A Landau-level droplet of seven spin-polarized fermions at L = 46 with Gaussian repulsion: bounds from smaller clusters

Seven spin-polarized fermions in the plane are restricted to one Landau level, with orbitals of angular momentum 0, 1, 2, … and total angular momentum L = 46, which leaves 860 states. A pair of relative angular momentum m (odd) has the energy V_m = (3/4)^m, as for a Gaussian potential in the lowest level. Bound the least interaction energy E.

Bounds are rounded outwards (lower ones down, upper ones up), the certificate's constant down, and the first term of each S(x) up. Gaps come from the printed numbers.

The energy is Σ V_m n_m, where n_m ≥ 0 is the mean number of pairs with that m, so conditions on the n_m bound it from below. The m of the 21 pairs sum to 7/2 times the part of L that isn't in the centre of mass, so Σ m n_m ≤ 7·46/2 = 161, a mean m ≤ 23/3. The optimum, on the convex hull of V_m, is n₇ = 14 and n₉ = 7, with V₇ ≈ 0.1335 and V₉ ≈ 0.07508, so E ≥ 14·0.1335 + 7·0.07508 → 2.39.

The guiding-centre structure factor at wave number √x is a mean square. Averaged over directions, that says S(x) = 3.5 exp(x/2) + Σ n_m L_m(x) ≥ 0, with Laguerre's L_m. With the first term rounded up, that optimum has S(0.5) ≈ 4.5 + 14·(−0.518) + 7·(−0.453) ≈ −5.9. Imposing it at 19 points up to x = 5 gives 4.46, at n₃ ≈ 7.28, n₅ ≈ 5.00, n₁₃ ≈ 8.29 and n₁₅ ≈ 0.425 (rounded afterwards). The rounded certificate is V_m ≥ 0.5378 − 0.0321 m + 0.203 L_m(0.4) + 0.178 L_m(0.5) for m = 1, 3, …, 45, so E ≥ 21·0.5378 − 0.0321·161 − 0.203·4.28 − 0.178·4.5 ≥ 4.45. The unrounded certificate, which isn't printed, proves the stronger 4.46.

Clusters give another bound. Let e_k(M) be the least energy of k particles with angular momentum M. Any k of the seven have the same energy per pair as the whole, and a mean internal M ≤ 46(k − 1)/6, so the lower convex hull of e_k over all M ≤ 46 bounds that energy. Only M near the mean are listed, but the hull also takes in the others, bounded by diagonalization or by the hull for k − 1.
k = 3, mean M ≤ 46/3: for M = 11 to 20, e₃ ≥ 0.8222, 0.6023, 0.6023, 0.578, 0.4027, 0.4027, 0.4027, 0.2693, 0.2693, 0.2693. The hull rests on M = 15 and 18, so E ≥ (21/3)·[(8/9)·0.4027 + (1/9)·0.2693] ≥ 2.71.
k = 4, mean M ≤ 23: for M = 18 to 28, e₄ ≥ 1.4251, 1.4251, 1.3632, 1.2628, 1.0632, 1.0632, 1.028, 0.9738, 0.7973, 0.7973, 0.7803. The hull rests on M = 22 and 26, so E ≥ (21/6)·[(3/4)·1.0632 + (1/4)·0.7973] ≥ 3.48.
k = 5, mean M ≤ 92/3: for M = 26 to 35, e₅ ≥ 2.5033, 2.4169, 2.3006, 2.2205, 2.0053, 2.0053, 1.9509, 1.8495, 1.7487, 1.6081. The hull rests on M = 30 and 35, so E ≥ (21/10)·[(13/15)·2.0053 + (2/15)·1.6081] ≥ 4.09.
k = 6, mean M ≤ 115/3: for M = 34 to 43, e₆ ≥ 3.8452, 3.6269, 3.5418, 3.4418, 3.3858, 3.1844, 3.0831, 3.0395, 2.9704, 2.8822. The hull rests on M = 35 and 39, so E ≥ (21/15)·[(1/6)·3.6269 + (5/6)·3.1844] ≥ 4.56.

From above, the best single configuration, in the orbitals 1, 5, 6, 7, 8, 9, 10, has n₁, n₃, …, n₁₅ ≈ 3.49, 3.16, 2.75, 2.83, 1.91, 1.94, 2.00, 1.65 and, from all its unrounded n_m, E ≤ 5.29. Diagonalization gives 2.30, 4.05, 3.17, 2.79, 2.21, 1.93, 1.68, 1.30 and E ≤ 4.87.
bound | largest matrix | E ≥ | gap/4.87 | time
pairs | 1 | 2.39 | 51% | –
pairs and S(x) | 1 | 4.46 | 8.4% | 20 ms
k = 3 | 33 | 2.71 | 44% | 30 ms
k = 4 | 249 | 3.48 | 29% | 90 ms
k = 5 | 1226 | 4.09 | 16% | 2 s
k = 6 | 1360 | 4.56 | 6.4% | 2 s

For L = 43 to 48, the best of these methods, rerun at each L (reaching k = 6, 6, 6, 6, 6 and 5, with clusters capped at 1,600 states), put E in [4.94, 5.27], [4.81, 5.16], [4.69, 4.95], [4.56, 4.87], [4.43, 4.79], [4.23, 4.67].